A lower bound worked in full for H₂GeB, (3e, 4o)

The model geometry is Cs, with these bond lengths in Å: B–Ge 2.02; each Ge–H 1.56. Angles: H1–Ge–H2 106°, H1–Ge–B 107°. H is the Coulomb Hamiltonian of 3 electrons in the 4 natural orbitals of a ²A′ CASSCF/cc-pVDZ solution, with 18 inner orbitals (13 a′, 5 a″) kept full.

Orbitals (Cs labels; main atomic weights):
1 (a′): mixed; B 2s 40%, Ge 4p 28%, B 2p 23%
2 (a′): mixed; B 2p 56%, Ge 4p 30%
3 (a′): π*(B–Ge); B 2p 67%, Ge 4p 25%
4 (a″): B 2p

With E_pq = Σ_σ a†_pσ a_qσ, and leaving out the constant energy of the nuclei and inner orbitals, H = Σ h_pq E_pq + ½ Σ (pq|rs)(E_pq E_rs − δ_qr E_ps). The integrals below, rounded to whole millihartrees (mEh), define this finite model, whose lower bounds say nothing about the continuum. Those not related to them by permutation symmetry are zero.
h₁₁ = −989, h₂₂ = −914, h₃₃ = −809, h₄₄ = −884, h₁₂ = −79, h₁₃ = −85, h₂₃ = 66
(11|11) = 349, (22|22) = 358, (33|33) = 364, (44|44) = 496, (11|22) = 327, (11|33) = 343, (11|44) = 369, (22|33) = 331, (22|44) = 365, (33|44) = 361
(12|12) = 74, (13|13) = 88, (14|14) = 59, (23|23) = 55, (24|24) = 30, (34|34) = 19
(11|12) = 33, (11|13) = 49, (11|23) = −17, (12|13) = 32, (12|22) = 48, (12|23) = −43, (12|33) = 21, (12|44) = 87, (13|22) = 17, (13|23) = −26, (13|33) = 46, (13|44) = 81, (14|24) = 32, (14|34) = 14, (22|23) = −42, (23|33) = −26, (23|44) = −64, (24|34) = −3

Enclose its lowest doublet energy E by a trial state and a certificate short enough to check.

Energy bounds are rounded outwards (lower ones down, upper ones up), and floors on eigenvalues and the certificate's constant are rounded down. Gaps come from the printed energies.

The determinant Φ with occupations |2100⟩ has E₀ = 2h₁₁ + h₂₂ + (11|11) + 2(11|22) − (12|12) = −1963. These orthogonal functions have its spin:
E₃₁²Φ/2, with coupling to Φ (13|13) = 88, lies −2h₁₁ + 2h₃₃ − (11|11) + (33|33) − 2(11|22) + 2(22|33) + (12|12) − (23|23) = 402 above it
E₂₁E₃₂Φ, with squared norm 2 and coupling to Φ −h₁₃ − (11|13) + 2(12|23) − (13|22) = −67
E₄₁²Φ/2, with coupling to Φ (14|14) = 59
E₄₁E₄₂Φ, with coupling to Φ (14|24) = 32
E₂₁E₃₁Φ, with coupling to Φ (12|13) = 32
On Φ and these, H − E₀ has the lower triangle [0; 88, 402; −67, 65, 509; 59, 19, −14, 477; 32, 0, −3, −63, 381; 32, −2, −6, −3, 0, 291]. The coefficients 1, −0.21, 0.13, −0.11, −0.09, −0.1 give E ≤ −1963 − 44.8639/1.1081 ≤ −2003.48. Full CI, which is numerically exact, gives E ≤ −2009.750, so the correlation energy E₀ − E is 46.750 mEh.

On 3 electrons, H is a sum over pairs of K = (h + h′)/2 + v, where h and h′ act on the pair's two electrons and v is their repulsion. A doublet has on average 1.5 singlet and 1.5 triplet pairs. Each costs at least K's lowest eigenvalue for its spin (the D condition). The normalized pair 11 has 2×(−989)/2 + 349 = −640.0, and 12 has (−989 − 914)/2 + 327 ± 74. Here are K's blocks, as rounded lower triangles, each with a floor on its eigenvalues that was proved by exact elimination.
Singlet 11, 12, 13, 22, 23, 33, 44: [−640.0; −9.2, −550.5; 9.2, 48.0, −468.0; 74.0, 12.0, −60.8, −556.0; 45.3, −68.5, −44.5, −12.7, −475.5; 88.0, −36.8, 4.9, 55.0, 9.9, −445.0; 59.0, 45.3, 19.8, 30.0, −4.2, 19.0, −388.0] ≥ −713.0
Singlet 14, 24, 34: [−508.5; 79.5, −504.0; 52.5, −34.0, −466.5] ≥ −611.9
Triplet 12, 13, 23: [−698.5; −16.0, −644.0; −17.5, 7.5, −585.5] ≥ −704.8
Triplet 14, 24, 34: [−626.5; 15.5, −564.0; 24.5, −28.0, −504.5] ≥ −637.4
So E ≥ −1.5×713.0 − 1.5×704.8 = −2126.7, a gap of 250% of the correlation energy.

Holes give the Q condition. The full shell has the Fock elements F₁₁ = −989 + 349 + 2×327 − 74 + 2×343 − 88 + 2×369 − 59 = 1217, F₂₂ = −914 + 358 + 2×327 − 74 + 2×331 − 55 + 2×365 − 30 = 1331, F₃₃ = −809 + 364 + 2×343 − 88 + 2×331 − 55 + 2×361 − 19 = 1463, F₄₄ = −884 + 496 + 2×369 − 59 + 2×365 − 30 + 2×361 − 19 = 1694, F₁₂ = 212, F₁₃ = 235 and F₂₃ = −193, and the energy tr(h + F) = 2109. Its 5 holes have −F for h and the same repulsion, and form 4 singlet and 6 triplet pairs.
Singlet 11, 12, 13, 22, 23, 33, 44: [−259.5; −28.3, −236.0; −13.8, 63.3, −239.0; 74.0, −7.1, −60.8, −307.5; 45.3, −84.8, −58.0, 8.8, −312.5; 88.0, −36.8, −18.0, 55.0, 31.5, −367.5; 59.0, 45.3, 19.8, 30.0, −4.2, 19.0, −351.0] ≥ −422.7
Singlet 14, 24, 34: [−299.8; 66.0, −361.3; 36.3, −18.8, −409.3] ≥ −443.1
Triplet 12, 13, 23: [−384.0; −0.8, −415.0; −1.3, −6.0, −422.5] ≥ −425.9
Triplet 14, 24, 34: [−417.8; 2.0, −421.3; 8.3, −12.8, −447.3] ≥ −454.5
So E ≥ 2109 − 4×443.1 − 6×454.5 = −2390.4, a gap of 814%.

Subtracting squares first does better. Let γ_pq = ⟨E_pq⟩ and Γ_pq,rs = Σ_στ ⟨a†_pσ a†_qτ a_sτ a_rσ⟩ = Γ_qp,sr = Γ_rs,pq in a real state, so that ⟨H⟩ = Σ h_pq γ_pq + ½ Σ (pr|qs) Γ_pq,rs. ‖B‖² is ⟨B†B⟩ summed over any spin components, P†_pq = a†_p↑a†_q↓ + a†_q↑a†_p↓ (one term if p = q), and σ_pq = a†_p σ a_q with Pauli's matrices.
s₁ = ‖P†₁₂ + 0.5P†₁₃ − 0.29P†₂₃ + 0.14P†₄₄‖² = 2.6878 − 1.25γ₁₁ − 1.0841γ₂₂ − 0.3341γ₃₃ − 0.0196γ₄₄ + 0.29γ₁₂ + 0.58γ₁₃ − γ₂₃ + Γ₁₂,₁₂ + Γ₁₂,₂₁ + 0.25Γ₁₃,₁₃ + 0.25Γ₁₃,₃₁ + 0.0841Γ₂₃,₂₃ + 0.0841Γ₂₃,₃₂ + 0.0098Γ₄₄,₄₄ + Γ₁₂,₁₃ − 0.58Γ₁₂,₂₃ + Γ₁₂,₃₁ − 0.58Γ₁₂,₃₂ + 0.28Γ₁₂,₄₄ − 0.29Γ₁₃,₂₃ − 0.29Γ₁₃,₃₂ + 0.14Γ₁₃,₄₄ − 0.0812Γ₂₃,₄₄
s₂ = ‖P†₁₁ + 0.46P†₂₂ + 0.25P†₃₃ + 0.17P†₄₄‖² = 1.303 − γ₁₁ − 0.2116γ₂₂ − 0.0625γ₃₃ − 0.0289γ₄₄ + 0.5Γ₁₁,₁₁ + 0.1058Γ₂₂,₂₂ + 0.03125Γ₃₃,₃₃ + 0.01445Γ₄₄,₄₄ + 0.46Γ₁₁,₂₂ + 0.25Γ₁₁,₃₃ + 0.17Γ₁₁,₄₄ + 0.115Γ₂₂,₃₃ + 0.0782Γ₂₂,₄₄ + 0.0425Γ₃₃,₄₄
s₃ = ‖P†₁₁ − 0.71P†₁₂ + 0.37P†₂₃ + 0.31P†₃₃‖² = 2.3781 − 1.5041γ₁₁ − 0.641γ₂₂ − 0.233γ₃₃ + 1.42γ₁₂ + 0.5254γ₁₃ − 0.2294γ₂₃ + 0.5Γ₁₁,₁₁ + 0.5041Γ₁₂,₁₂ + 0.5041Γ₁₂,₂₁ + 0.1369Γ₂₃,₂₃ + 0.1369Γ₂₃,₃₂ + 0.04805Γ₃₃,₃₃ − 1.42Γ₁₁,₁₂ + 0.74Γ₁₁,₂₃ + 0.31Γ₁₁,₃₃ − 0.5254Γ₁₂,₂₃ − 0.5254Γ₁₂,₃₂ − 0.4402Γ₁₂,₃₃ + 0.2294Γ₂₃,₃₃
s₄ = ‖σ₁₁ − 0.5σ₁₂ + 0.27σ₁₃‖² = 3γ₁₁ + 0.75γ₂₂ + 0.2187γ₃₃ − 3γ₁₂ + 1.62γ₁₃ − 0.81γ₂₃ − 3Γ₁₁,₁₁ − 0.5Γ₁₂,₁₂ − 0.25Γ₁₂,₂₁ − 0.1458Γ₁₃,₁₃ − 0.0729Γ₁₃,₃₁ + 3Γ₁₁,₁₂ − 1.62Γ₁₁,₁₃ + 0.54Γ₁₂,₁₃ + 0.27Γ₁₂,₃₁
s₅ = ‖σ₄₄ − 0.82σ₃₃ − 0.5σ₂₃‖² = 2.7672γ₃₃ + 3γ₄₄ − 0.5Γ₂₃,₂₃ − 0.25Γ₂₃,₃₂ − 2.0172Γ₃₃,₃₃ + 1.64Γ₃₄,₃₄ + 3.28Γ₃₄,₄₃ − 3Γ₄₄,₄₄ − 2.46Γ₂₃,₃₃ + Γ₂₄,₃₄ + 2Γ₂₄,₄₃
s₆ = ‖σ₄₄ + 0.92σ₃₃ + 0.49σ₂₃‖² = 3.2595γ₃₃ + 3γ₄₄ − 0.4802Γ₂₃,₂₃ − 0.2401Γ₂₃,₃₂ − 2.5392Γ₃₃,₃₃ − 1.84Γ₃₄,₃₄ − 3.68Γ₃₄,₄₃ − 3Γ₄₄,₄₄ − 2.7048Γ₂₃,₃₃ − 0.98Γ₂₄,₃₄ − 1.96Γ₂₄,₄₃

In ⟨H⟩ − 51s₁ − 128.4s₂ − 45s₃ − 10.5s₄ − 6.8s₅ − 1.3s₆, these coefficients change:
constant: −2.6878×51 − 1.303×128.4 − 2.3781×45 ≥ −411.4
γ₁₁: −989 + 1.25×51 + 128.4 + 1.5041×45 − 3×10.5 ≈ −760.67
γ₂₂: −914 + 1.0841×51 + 0.2116×128.4 + 0.641×45 − 0.75×10.5 ≈ −810.57
γ₃₃: −809 + 0.3341×51 + 0.0625×128.4 + 0.233×45 − 0.2187×10.5 − 2.7672×6.8 − 3.2595×1.3 ≈ −798.8
γ₄₄: −884 + 0.0196×51 + 0.0289×128.4 − 3×6.8 − 3×1.3 ≈ −903.59
γ₁₂: −158 − 0.29×51 − 1.42×45 + 3×10.5 = −205.19
γ₁₃: −170 − 0.58×51 − 0.5254×45 − 1.62×10.5 ≈ −240.23
γ₂₃: 132 + 51 + 0.2294×45 + 0.81×10.5 ≈ 201.83
Γ₁₁,₁₁: 174.5 − 0.5×128.4 − 0.5×45 + 3×10.5 = 119.3
Γ₁₂,₁₂: 327 − 51 − 0.5041×45 + 0.5×10.5 ≈ 258.57
Γ₁₂,₂₁: 74 − 51 − 0.5041×45 + 0.25×10.5 ≈ 2.94
Γ₁₃,₁₃: 343 − 0.25×51 + 0.1458×10.5 ≈ 331.78
Γ₁₃,₃₁: 88 − 0.25×51 + 0.0729×10.5 ≈ 76.02
Γ₂₂,₂₂: 179 − 0.1058×128.4 ≈ 165.42
Γ₂₃,₂₃: 331 − 0.0841×51 − 0.1369×45 + 0.5×6.8 + 0.4802×1.3 ≈ 324.57
Γ₂₃,₃₂: 55 − 0.0841×51 − 0.1369×45 + 0.25×6.8 + 0.2401×1.3 ≈ 46.56
Γ₃₃,₃₃: 182 − 0.03125×128.4 − 0.04805×45 + 2.0172×6.8 + 2.5392×1.3 ≈ 192.84
Γ₃₄,₃₄: 361 − 1.64×6.8 + 1.84×1.3 = 352.24
Γ₃₄,₄₃: 19 − 3.28×6.8 + 3.68×1.3 = 1.48
Γ₄₄,₄₄: 248 − 0.0098×51 − 0.01445×128.4 + 3×6.8 + 3×1.3 ≈ 269.94
Γ₁₁,₁₂: 66 + 1.42×45 − 3×10.5 = 98.4
Γ₁₁,₁₃: 98 + 1.62×10.5 = 115.01
Γ₁₁,₂₂: 74 − 0.46×128.4 ≈ 14.94
Γ₁₁,₂₃: 64 − 0.74×45 = 30.7
Γ₁₁,₃₃: 88 − 0.25×128.4 − 0.31×45 = 41.95
Γ₁₁,₄₄: 59 − 0.17×128.4 ≈ 37.17
Γ₁₂,₁₃: −34 − 51 − 0.54×10.5 = −90.67
Γ₁₂,₂₃: −86 + 0.58×51 + 0.5254×45 ≈ −32.78
Γ₁₂,₃₁: 64 − 51 − 0.27×10.5 ≈ 10.17
Γ₁₂,₃₂: 34 + 0.58×51 + 0.5254×45 ≈ 87.22
Γ₁₂,₃₃: −52 + 0.4402×45 ≈ −32.19
Γ₁₂,₄₄: 64 − 0.28×51 = 49.72
Γ₁₃,₂₃: 42 + 0.29×51 = 56.79
Γ₁₃,₃₂: −52 + 0.29×51 = −37.21
Γ₁₃,₄₄: 28 − 0.14×51 = 20.86
Γ₂₂,₃₃: 55 − 0.115×128.4 ≈ 40.23
Γ₂₂,₄₄: 30 − 0.0782×128.4 ≈ 19.96
Γ₂₃,₃₃: −52 − 0.2294×45 + 2.46×6.8 + 2.7048×1.3 ≈ −42.08
Γ₂₃,₄₄: −6 + 0.0812×51 ≈ −1.86
Γ₂₄,₃₄: −128 − 6.8 + 0.98×1.3 ≈ −133.53
Γ₂₄,₄₃: −6 − 2×6.8 + 1.96×1.3 ≈ −17.05
Γ₃₃,₄₄: 19 − 0.0425×128.4 ≈ 13.54
Sharing each, unrounded, among its equal moments gives new integrals, and a new K.
Singlet 11, 12, 13, 22, 23, 33, 44: [−522.07; −2.97, −524.11; −3.61, 10.20, −371.94; 14.94, −4.66, −60.81, −479.74; 21.71, −32.84, −41.51, 11.96, −433.55; 41.95, −22.76, −19.88, 40.23, 41.60, −413.12; 37.17, 35.16, 14.75, 19.96, −1.31, 13.54, −363.70] ≥ −542.79
Singlet 14, 24, 34: [−404.13; 67.70, −462.08; 34.94, −24.83, −497.48] ≥ −542.94
Triplet 12, 13, 23: [−529.99; 0.04, −523.97; 0.06, −4.30, −526.67] ≥ −530.02
Triplet 14, 24, 34: [−522.13; 3.70, −522.08; 6.94, −7.78, −500.44] ≥ −529.54
So E ≥ −411.4 − 1.5×542.94 − 1.5×530.02 = −2020.84, a gap of 24%, and with the short trial state −2020.84 ≤ E ≤ −2003.48.

What each square buys, with the weights optimized afresh each time:
square | E ≥ with those up to it | E ≥ with all but it
s₁ | −2060.1 | −2048.5
s₂ | −2037.6 | −2047.1
s₃ | −2027.5 | −2037.0
s₄ | −2023.7 | −2026.6
s₅ | −2020.9 | −2021.6
s₆ | −2020.4 | −2020.9

A semidefinite program over all squares of aa, a†a† and a†a (DQG) certifies −2014.69 (a gap of 11%, in 0.04 s). Adding T1 and T2′, the sums of two squares of cubic operators whose three-electron terms cancel, gives −2009.751 (exact but for rounding).